Size consistency of a 2-RDM bound: 5 electrons in 4 orbitals of CCl at 2.25 Å, far from a copy

A. CCl, with its nuclei 2.25 Å apart along z. We keep 5 electrons in 4 delocalized ROHF/cc-pVDZ orbitals of the doublet, named by their main parts, and freeze the other 18. Filled in the mean field: 1 = σ(C–Cl) + s(C), 2 = σ(C–Cl) − s(C). Half filled: 3 = p(C). Empty: 4 = σ*(C–Cl).

B is a copy of A, with orbitals 5, 6, 7 and 8.

H = Σ h_pq E_pq + ½ Σ (pq|rs)(E_pq E_rs − δ_qr E_ps), where E_pq = a_p†a_q + b_p†b_q, and a and b annihilate up and down electrons. Our bounds are for this finite model, defined by these rounded integrals, with h_pq = h_qp, (pq|rs) = (qp|rs) = (rs|pq) and all others zero. All energies are in millihartree.
h11 = −2571, h22 = −1992, h33 = −2225, h44 = −2004, h55 = −2571, h66 = −1992, h77 = −2225, h88 = −2004, h12 = 81, h14 = −191, h24 = −274, h56 = 81, h58 = −191, h68 = −274
(11|11) = 545, (11|22) = 396, (11|33) = 549, (11|44) = 490, (22|22) = 430, (22|33) = 371, (22|44) = 418, (33|33) = 606, (33|44) = 472, (44|44) = 496, (55|55) = 545, (55|66) = 396, (55|77) = 549, (55|88) = 490, (66|66) = 430, (66|77) = 371, (66|88) = 418, (77|77) = 606, (77|88) = 472, (88|88) = 496
(12|12) = 86, (13|13) = 107, (14|14) = 84, (23|23) = 20, (24|24) = 122, (34|34) = 25, (56|56) = 86, (57|57) = 107, (58|58) = 84, (67|67) = 20, (68|68) = 122, (78|78) = 25
(11|12) = −49, (11|14) = 62, (11|24) = 106, (22|12) = 26, (22|14) = 1, (22|24) = −20, (33|12) = −74, (33|14) = 58, (33|24) = 118, (44|12) = −6, (44|14) = 55, (44|24) = 55, (55|56) = −49, (55|58) = 62, (55|68) = 106, (66|56) = 26, (66|58) = 1, (66|68) = −20, (77|56) = −74, (77|58) = 58, (77|68) = 118, (88|56) = −6, (88|58) = 55, (88|68) = 55
(12|14) = 33, (12|24) = −78, (13|23) = −33, (13|34) = 19, (14|24) = 14, (23|34) = 8, (56|58) = 33, (56|68) = −78, (57|67) = −33, (57|78) = 19, (58|68) = 14, (67|78) = 8

A and B are so far apart that they don't interact, but we treat them as one system, with one electron removed, so N = 9. Does the error of a lower bound add over the two, and how cheaply can we bound the energy E of the lowest doublet to within 2, using no density matrix that covers a whole molecule? The variational 2-RDM (two-electron reduced density matrix) lower bound, or bootstrap, is a semidefinite program. Its unknowns are the one- and two-body moments (expectation values), and it minimizes ⟨H⟩ under conditions that the true state meets. The moments that it finds, the minimizer, need not be those of any state. They can be taken real, and averaged over spin rotations, the changes of orbitals' signs that leave H unchanged and a common phase of A's orbitals. For an open shell, averaging over rotations makes the program smaller but the bound weaker. We start with the sum rules ⟨N⟩ = 9, ⟨E_pq N⟩ = 9⟨E_pq⟩ and ⟨S²⟩ = ¾, and with ⟨O†O⟩ ≥ 0 for every O that removes two electrons (the P condition), adds two (Q) or moves one (G). At each step we try further conditions, going on to larger ones, up to a limit, if none gains much. We shortlist them by their results, and from that list keep the cheapest that meets the target, or else the cheapest that gains at least nine tenths as much as the best.

For orbital 1, say, α1 = a1†a1, β1 = b1†b1, α1′ = 1 − α1, n1 = E11, m1 = 2 − n1, q1 = n1 − 1, S1 is its spin, and z1, s1 and d1 project on zero, single and double occupation. A configuration lists the number of electrons in each orbital. The upper bound comes from a trial state, here an equal mixture of the two degenerate lowest doublet eigenvectors, at −14142.70. Its main configurations, with their weights rounded down, are 22102200 37.9%, 22002210 37.9%, 21012210 5.9%, 22102101 5.9%, 20022210 1.7%, 22102002 1.7%. Numbers are computed in floating point unless they are called proved. Proved bounds are rounded outwards. Unproved energies and gains can be off by 1 in their last digit, as we round them so that they add up. Working uses the printed numbers, an expectation value given without working uses the unrounded moments, and a 0 may be a small number rounded.

The best way to share the electrons is A with 4 electrons and spin 0, at −6860.894, and B with 5 electrons and spin ½, at −7281.802, or the reverse. On each alone, P, Q and G leave gaps of 1.62 and 1.77, which add up to 3.39. H has no terms that link A and B, so equally good minimizers can differ in the moments that do, and a difference or violation there may cost no energy.

Step 1. P, Q and G give −14240.30, which leaves a gap of 97.60. We show a few of the moments, rounded, in units of 10⁻³. We mostly pick ones that differ a lot from the trial state's, or that a test below depends on.
moment | meaning | trial state | minimizer
m2 | holes in orbital 2 | 145 | 269
s3 | p(C) of A singly occupied | 500 | 648
s7 | p(C) of B singly occupied | 500 | 648
m2q3 | holes in orbital 2 times excess electrons in p(C) of A | −91 | 40
m6q7 | holes in orbital 6 times excess electrons in p(C) of B | −91 | 40
S3·S7 | spin correlation of p(C) of A and p(C) of B | 0 | −130
E41² | a pair from orbital 1 to σ*(C–Cl) of A | −86 | −187
Against the trial state, the minimizer changes the terms of H that move no electrons by −81.3. Among the others, it saves most on moving a pair from orbital 1 to σ*(C–Cl) of A (−8.5), then a pair from orbital 5 to σ*(C–Cl) of B (−8.5), then an electron from orbital 1 to σ*(C–Cl) of A (−6.4).

From the trial state to the minimizer, A's mean number of electrons goes 4.5000 → 4.5000, its variance 0.2500 → 0.0077 and its squared spin 0.3750 → 0.6146. A's energy changes by −48.80, and B's by −48.80.

At each step we separately build a bound on each molecule's own energy, and may reserve a numbered test for one of them, even if other kinds of test promise more. To find the other numbered tests, we scan thousands of simple inequalities at the minimizer, and pick a few that it breaks, favouring short ones with a large estimated gain.

Erdahl's T1 condition is ⟨O†O + OO†⟩ ≥ 0 for any sum O of products of three annihilators. The three-body terms cancel.
(1) This tests the amplitude for moving an electron from orbital 5 to orbital 6 with the T1 operators u = a5a7b7 and v = a6a7b7, writing (u,v) for ⟨u†v + vu†⟩.
(u,u) = ⟨α5α7β7 + α5′α7′β7′⟩ = ⟨½ + ½ q7 − ½ s7 − ½ m5q7⟩ = 500 + ½(−336) − ½(648) − ½(42) = −13, which is already impossible
(v,v) = ⟨α6α7β7 + α6′α7′β7′⟩ = ⟨½ + ½ q7 − ½ s7 − ½ m6q7⟩ = 500 + ½(−336) − ½(648) − ½(40) = −12, which is already impossible
(u,v) = ⟨−a6†a5 + a6†a5α7 + a6†a5β7⟩ = ⟨½ E65q7⟩ = ½(66) = 33
For O = u − v, (O,O) = −13 + (−12) − 2(33) = −91, which is impossible. The trial state gives 29.6. Mixing in 91/120.6 ≈ 75% of the trial state would repair it, so alone it can close at most that much of the gap.

(2) An odd number of electrons in orbitals 1, 2 and 4 leaves a net spin. With Y = m1 + m2 − 2 q3 − n4 − 1 and T = S1 + S2 + S4, Y + 2Tz is odd, so its square is at least 1, and averaging over rotations gives 3Y² + 4T² ≥ 3.
⟨Y²⟩ = ⟨5 − m1 − m2 + 4 q3 + 3 n4 + 2 z1 + 2 z2 − 4 s3 + 2 d4 + 2 m1m2 − 4 m1q3 − 2 m1n4 − 4 m2q3 − 2 m2n4 + 4 q3n4⟩ = 5000 − 59 − 269 + 4(−336) + 3(165) + 2(24) + 2(52) − 4(648) + 2(64) + 2(53) − 4(42) − 2(79) − 4(40) − 2(248) + 4(−77) = 327
⟨T²⟩ = ⟨¾ s1 + ¾ s2 + ¾ s4 + 2 S1·S2 + 2 S1·S4 + 2 S2·S4⟩ = ¾(10) + ¾(166) + ¾(37) + 2(−7) + 2(−1) + 2(−32) ≈ 80
⟨3Y² + 4T² − 3⟩ = 3(327) + 4(80) − 3000 = −1699, which is impossible. The trial state gives 25.

(3) Let F be the part of H on molecule A.
Diagonalizing it for each number of electrons and spin that can occur there, and rounding down to eighths, shows that F is at least: (0, 0) 0, (1, ½) −2629.375, (2, 0) −4675.625, (2, 1) −4437.75, (3, ½) −5972.5, (3, 3/2) −5732.375, (4, 0) −6861, (4, 1) −6800.875, (4, 2) −6540, (5, ½) −7281.875, (5, 3/2) −7133.875, (6, 0) −7220, (6, 1) −7214.5, (7, ½) −6698.875, (8, 0) −5611.
With X = n1 + n2 + n3 + n4 − 5, it follows that F ≥ L = −7282 − 421 X. This is a subsystem constraint.
As plain numbers, the minimizer has ⟨F⟩ = −7120.15 and ⟨X⟩ = −0.5, so ⟨F − L⟩ = −7120.15 + 7282 + 421(−0.5) = −48.65, which is impossible. The trial state gives 0.15.

T2 is like T1, but for products of a creator followed by two annihilators. Braces limit O to some orbitals. Three sets in braces give the orbitals for each of O's three factors. Doublet or quartet limits O to that spin. We can ask that a few orbitals have a positive reduced density matrix, with only the electron numbers and spins that the other orbitals can complete. Its higher moments are new unknowns, shared with any other condition on those orbitals. Three-positivity is ⟨O†O⟩ ≥ 0 for every O with terms of degree one and three, with the three-body moments as new unknowns.
A condition's cost is its number of Lagrange multipliers: one for an equation or inequality, and r(r + 1)/2 for each spin block with r rows, which makes 6304 for P, Q and G. Its least eigenvalue is that of its matrix at the current minimizer, in the moments' units, with a row for each distinct product of operators. Its gain is the rise in the bound when we add it and solve again. A density matrix has a row for each allowed state. Higher moments are chosen to make the least eigenvalue as large as possible, even where kept conditions share them.
We usually include T1 or T2 on one whole molecule, drawn at random. To search for good orbitals for another condition, we estimate the gains of many choices, solve with up to three of the most promising, and list the best. Other candidates may just take the orbitals of a numbered test. In all we solve with 13 conditions, and list 10.
condition | cost | least eigenvalue | gain
(3) alone | 1 | – | 48.64
(1) alone | 1 | – | 3.69
(2) alone | 1 | – | 20.13
density matrix of {5,6,7} | 105 | −3.0 | 5.85
density matrices of {1,2,4}, {4,5,7} and {5,6,8} | 315 | −3.8 | 14.16
T1 on {3,7}{3,7}{1,2,4,5,6,7,8} | 372 | −47 | 10.37
doublet T2 on {5,6,8}†{5,6,7}{5,7,8} | 903 | −26 | 3.81
density matrix of {3,5,6,8} | 944 | −1.0 | 6.66
three-positivity on {5,6,8} | 1094 | −13 | 6.31
T2 on {5,6,7,8} | 2380 | −31 | 6.64
We keep (3) alone, and the gap falls to 48.96.

Step 2.
moment | meaning | trial state | minimizer
m2 | holes in orbital 2 | 145 | 435
s7 | p(C) of B singly occupied | 500 | 653
m6q7 | holes in orbital 6 times excess electrons in p(C) of B | −91 | 39
S3·S7 | spin correlation of p(C) of A and p(C) of B | 0 | −93
E41 | an electron from orbital 1 to σ*(C–Cl) of A | 87 | 77

A's mean number of electrons goes 4.5000 → 4.4950, its variance 0.2500 → 0.0076 and its squared spin 0.3750 → 0.7189. A's energy changes by +1.97, and B's by −50.93.

(4) This tests a diagonal element of T1 on orbital 5 and p(C) of B, with u = a5a7b7.
(u,u) = ⟨α5α7β7 + α5′α7′β7′⟩ = ⟨½ + ½ q7 − ½ s7 − ½ m5q7⟩ = 500 + ½(−332) − ½(653) − ½(42) = −13.5, which is impossible. The trial state gives 6.8. So alone it can close at most 13.5/20.3 ≈ 67% of the gap.

(5) X = m5 + m6 − q7 − n8, or 5 less the electrons in molecule B, takes integer values, so X² ≥ X.
⟨X⟩ = ⟨m5 + m6 − q7 − n8⟩ = 59 + 268 − (−332) − 164 = 495
⟨X²⟩ = ⟨1 + m5 + m6 + n8 + 2 z5 + 2 z6 − s7 + 2 d8 + 2 m5m6 − 2 m5q7 − 2 m5n8 − 2 m6q7 − 2 m6n8 + 2 q7n8⟩ = 1000 + 59 + 268 + 164 + 2(24) + 2(52) − 653 + 2(64) + 2(53) − 2(42) − 2(79) − 2(39) − 2(247) + 2(−78) = 254
⟨½X(X − 1)⟩ = ½(254) − ½(495) = −120.5, which is impossible. The trial state gives 0.

(6) An odd number of electrons in orbitals 5, 6 and 8 leaves a net spin. With Y = m5 + m6 − 2 q7 − n8 − 1 and T = S5 − S6 − S8, Y + 2Tz is odd, so 3Y² + 4T² ≥ 3.
⟨Y²⟩ = ⟨5 − m5 − m6 + 4 q7 + 3 n8 + 2 z5 + 2 z6 − 4 s7 + 2 d8 + 2 m5m6 − 4 m5q7 − 2 m5n8 − 4 m6q7 − 2 m6n8 + 4 q7n8⟩ = 5000 − 59 − 268 + 4(−332) + 3(164) + 2(24) + 2(52) − 4(653) + 2(64) + 2(53) − 4(42) − 2(79) − 4(39) − 2(247) + 4(−78) = 323
⟨T²⟩ = ⟨¾ s5 + ¾ s6 + ¾ s8 − 2 S5·S6 − 2 S5·S8 + 2 S6·S8⟩ = ¾(10) + ¾(165) + ¾(37) − 2(−7) − 2(−1) + 2(−31) = 113
⟨3Y² + 4T² − 3⟩ = 3(323) + 4(113) − 3000 = −1579, which is impossible. The trial state gives 158.

We solve with 10 conditions, and list 9.
condition | cost | least eigenvalue | gain
(6) alone | 1 | – | 16.59
(5) alone | 1 | – | 35.58
(4) alone | 1 | – | 0.96
T1 on {7}{5,7}{6,7} | 11 | −45 | 4.99
(4) for every choice of orbitals | 56 | – | 1.02
density matrices of {3,6,8}, {5,6,7}, {5,6,8} and {6,7,8} | 420 | −3.0 | 25.10
doublet T2 on {5,6,8}†{5,6,7}{5,7,8} | 903 | −26 | 3.77
density matrix of {3,5,6,8} | 944 | −0.35 | 6.50
T2 on {1,2,3,4} | 2380 | −16 | 0.00
We keep (5) alone, and the gap falls to 13.38.

Step 3.
moment | meaning | trial state | minimizer
q7 | excess electrons in p(C) of B | −474 | −211
s7 | p(C) of B singly occupied | 500 | 780
m5n8 | holes in orbital 5 times electrons in σ*(C–Cl) of B | 24 | 82
E41 | an electron from orbital 1 to σ*(C–Cl) of A | 87 | 98
E86² | a pair from orbital 6 to σ*(C–Cl) of B | −356 | −419

A's mean number of electrons goes 4.5000 → 4.2828, its variance 0.2500 → 0.2028 and its squared spin 0.3750 → 0.4407. A's energy changes by +91.30, and B's by −104.68.

(7) This tests the amplitude for moving a pair from orbital 6 to σ*(C–Cl) of B with the T1 operators u = a5a8b8, v = a6a8b8 and w = a5a6b6.
(u,u) = ⟨α5α8β8 + α5′α8′β8′⟩ = ⟨½ m5 + d8 − ½ m5n8⟩ = ½(49) + 58 − ½(82) = 41.5
(v,v) = ⟨α6α8β8 + α6′α8′β8′⟩ = ⟨½ m6 + d8 − ½ m6n8⟩ = ½(163) + 58 − ½(246) = 16.5
(w,w) = ⟨α5α6β6 + α5′α6′β6′⟩ = ⟨1 − ½ m5 − m6 + z6 + ½ m5m6⟩ = 1000 − ½(49) − 163 + 58 + ½(56) = 898.5
(u,v) = ⟨−a6†a5 + a6†a5α8 + a6†a5β8⟩ = ⟨−½ E65 + ½ E65n8⟩ = −½(−6) + ½(−31) = −12.5
(u,w) = ⟨a8†b8†b6a6⟩ = ⟨½ E86²⟩ = ½(−419) = −209.5
(v,w) = ⟨−a8†b8†b6a5⟩ = ⟨−½ E85E86⟩ = −½(−23) = 11.5
For O = 5u + 2v + w, (O,O) = 25(41.5) + 4(16.5) + 898.5 + 20(−12.5) + 10(−209.5) + 4(11.5) = −297, which is impossible. The trial state gives 130. So alone it can close at most 297/427 ≈ 70% of the gap.

(8) Let F be the part of H on molecule B.
Diagonalizing it for each number of electrons and spin that can occur there shows that F is at least: (0, 0) 0, (1, ½) −2629.375, (2, 0) −4675.625, (2, 1) −4437.75, (3, ½) −5972.5, (3, 3/2) −5732.375, (4, 0) −6861, (4, 1) −6800.875, (4, 2) −6540, (5, ½) −7281.875, (5, 3/2) −7133.875, (6, 0) −7220, (6, 1) −7214.5, (7, ½) −6698.875, (8, 0) −5611.
With X = n5 + n6 + n7 + n8 − 5 and T = S5 + S6 + S7 + S8, it follows that F ≥ L = −7304.375 − 232 X + 211 X² + 30 T².
As plain numbers, the minimizer has ⟨F⟩ = −7176.03, ⟨X⟩ = −0.2828, ⟨X²⟩ = 0.2828 and ⟨T²⟩ = 0.5646, so ⟨F − L⟩ = −7176.03 + 7304.375 + 232(−0.2828) − 211(0.2828) − 30(0.5646) ≈ −13.87, which is impossible. The trial state gives 0.28.

We solve with 13 conditions, and list 10.
condition | cost | least eigenvalue | gain
(8) alone | 1 | – | 7.07
(7) alone | 1 | – | 0.75
(7) with any coefficients | 6 | −11 | 0.79
T1 on {1,2,3,4} | 220 | −20 | 0.00
doublet T2 on {5,6}†{5,7}{6,7,8} | 253 | −13 | 1.79
quartet T2 on {5,6,7,8} | 300 | −16 | 3.32
density matrices of {5,6,7}, {5,6,8}, {5,7,8} and {6,7,8} | 420 | −1.5 | 9.24
density matrices of {3,6,8}, {5,6,7}, {5,6,8} and {6,7,8} | 420 | −1.7 | 8.13
density matrix of {2,5,6,8} | 944 | −0.32 | 4.39
three-positivity on {5,6,8} | 1094 | −14 | 4.34
We keep the density matrices of {5,6,7}, {5,6,8}, {5,7,8} and {6,7,8}, and the gap falls to 4.14.

Step 4. The unit is now 10⁻⁴.
moment | meaning | trial state | minimizer
m1 | holes in orbital 1 | 347 | 1117
m2 | holes in orbital 2 | 1450 | 3247
s7 | p(C) of B singly occupied | 5000 | 6235
E41 | an electron from orbital 1 to σ*(C–Cl) of A | 872 | 858
E31² | a pair from orbital 1 to p(C) of A | −1301 | −2263
Against the trial state, the minimizer changes the terms of H that move no electrons by +41.2. Among the others, it saves most on moving an electron from orbital 1 to σ*(C–Cl) of A (−16.8), then a pair from orbital 1 to p(C) of A (−10.3), then a pair from orbital 1 to σ*(C–Cl) of A (−9.7).

A's mean number of electrons goes 4.5000 → 4.3825, its variance 0.2500 → 0.2362 and its squared spin 0.3750 → 0.5129. A's energy changes by +49.335, and B's by −53.475.

T2′ extends T2 by letting each of its two squares add its own single annihilators, on any of the same orbitals, to O.
We solve with 15 conditions, and list 10.
condition | cost | least eigenvalue | gain
T1 on {1,2,3,4} | 220 | −200 | 0.00
density matrices of {3,6,8}, {5,6,7}, {5,6,8} and {6,7,8} | 420 | −2.7 | 0.00
density matrices of {1,2,3}, {1,2,4}, {1,3,4} and {1,4,7} | 420 | −19 | 0.00
quartet T2 on {1,2,4}†{1,3,4,7}{2,3,4,7} | 465 | −187 | 0.00
density matrix of {1,2,4,5} | 944 | −4.8 | 0.00
doublet T2 on {1,2,4}†{1,2,3}{1,2,3,4} | 1035 | −209 | 0.00
three-positivity on {1,2,4} | 1094 | −138 | 0.00
T2′ on {1,2,4}†{1,2,3,4}{1,2,3,4} | 1767 | −251 | 0.00
T1 on {1,2,5,6,7,8} | 2695 | −116 | 0.21
T2′ on {5,6,7,8} | 2928 | −73 | 1.81
The last addition has cut the gain of the density matrices of {3,6,8}, {5,6,7}, {5,6,8} and {6,7,8} from 8.13 to 0.00. We keep T2′ on {5,6,7,8}, and the gap falls to 2.33.

Step 5.
moment | meaning | trial state | minimizer
m2 | holes in orbital 2 | 1450 | 3045
q3 | excess electrons in p(C) of A | −4741 | −3255
s3 | p(C) of A singly occupied | 5000 | 6367
E41 | an electron from orbital 1 to σ*(C–Cl) of A | 872 | 740
E41² | a pair from orbital 1 to σ*(C–Cl) of A | −862 | −2118

A's mean number of electrons goes 4.5000 → 4.4976, its variance 0.2500 → 0.2500 and its squared spin 0.3750 → 0.5717. A's energy changes by +0.88, and B's by −3.21.

We solve with 17 conditions, and list 12. From a long list like this one we also drop some at random, but never the best of all.
condition | cost | least eigenvalue | gain
T1 on {5,6,7,8} | 220 | −14 | 0.06
quartet T2 on {1,2,3,4}†{1,3,4,5}{2,3,4,5} | 820 | −214 | 0.00
density matrix of {1,2,4,5} | 944 | −4.5 | 0.00
doublet T2 on {1,2,3,4}†{1,2,3}{1,2,3,4} | 1830 | −208 | 0.00
T1 on {1,2,5,6,7,8} | 2695 | −110 | 0.06
T2′ on {1,2,4,5} | 2928 | −222 | 0.00
quartet T2 on {1,2,3,4,7}†{1,3,4,5,7,8}{2,3,4,5,7,8} | 5565 | −214 | 0.00
T1 on {1,3,4,5,6,7,8} | 6958 | −93 | 0.06
doublet T2 on {1,2,3,4,7}†{1,2,3,4}{1,2,3,4,7} | 7260 | −237 | 0.00
T2 on {1,2,3,4,7}†{1,2,3,4}{1,2,3,4,7} | 8535 | −237 | 0.00
all of T1 | 15792 | −191 | 0.06
T2 on {1,2,3,4,6,7}†{1,2,3,4}{1,2,3,4,6,7} | 22098 | −243 | 0.00
We keep T1 on {5,6,7,8}, and the gap falls to 2.27.

In one more step we solve with 4 conditions, but find none that narrows the gap, so we stop.

In place of our additions, the density matrices of {1,2,3,4} and {5,6,7,8} would treat each molecule exactly, cost 1888 and leave 0.00. Since H conserves A's number of electrons, we could also fix it with further sum rules, and take the least of the bounds for all possible numbers. For those nearest the trial state's, P, Q and G alone then give −13197.29 for 3, −14148.30 for 4, −14148.30 for 5 and −13197.29 for 6.

Our five additions cost 3570, and fall short of the target. Leaving out each addition in turn would lose 12.77, 9.24, 0.43, 1.66 and 0.06. For comparison, P, Q and G would leave 76.77 with all of T1 at a cost of 15792, or 81.01 with all of T2′ at a cost of 164856.

For the member of the multiplet with Sz = S, which S₊ annihilates, instead of the average over rotations, P, Q and G alone would cost 18200 and leave an energy gap of 94.89.

For the conditions that we kept, the Lagrange multipliers write H as a constant plus terms with nonnegative expectation values (a sum-of-squares certificate, too long to print). Rounding them and the trial state, checking in exact arithmetic and rounding the result outwards proves −14144.97 ≤ E ≤ −14142.69.
Evaluating the certificate in the trial state shows where the remaining gap is, rounded so as to add up: 0.03 in Q, 0.72 in G, 0.15 in (3), 0.48 in the density matrices of {5,6,7}, {5,6,8}, {5,7,8} and {6,7,8}, 0.85 in T2′ on {5,6,7,8} and 0.04 in T1 on {5,6,7,8}. The other conditions have under 0.01 each.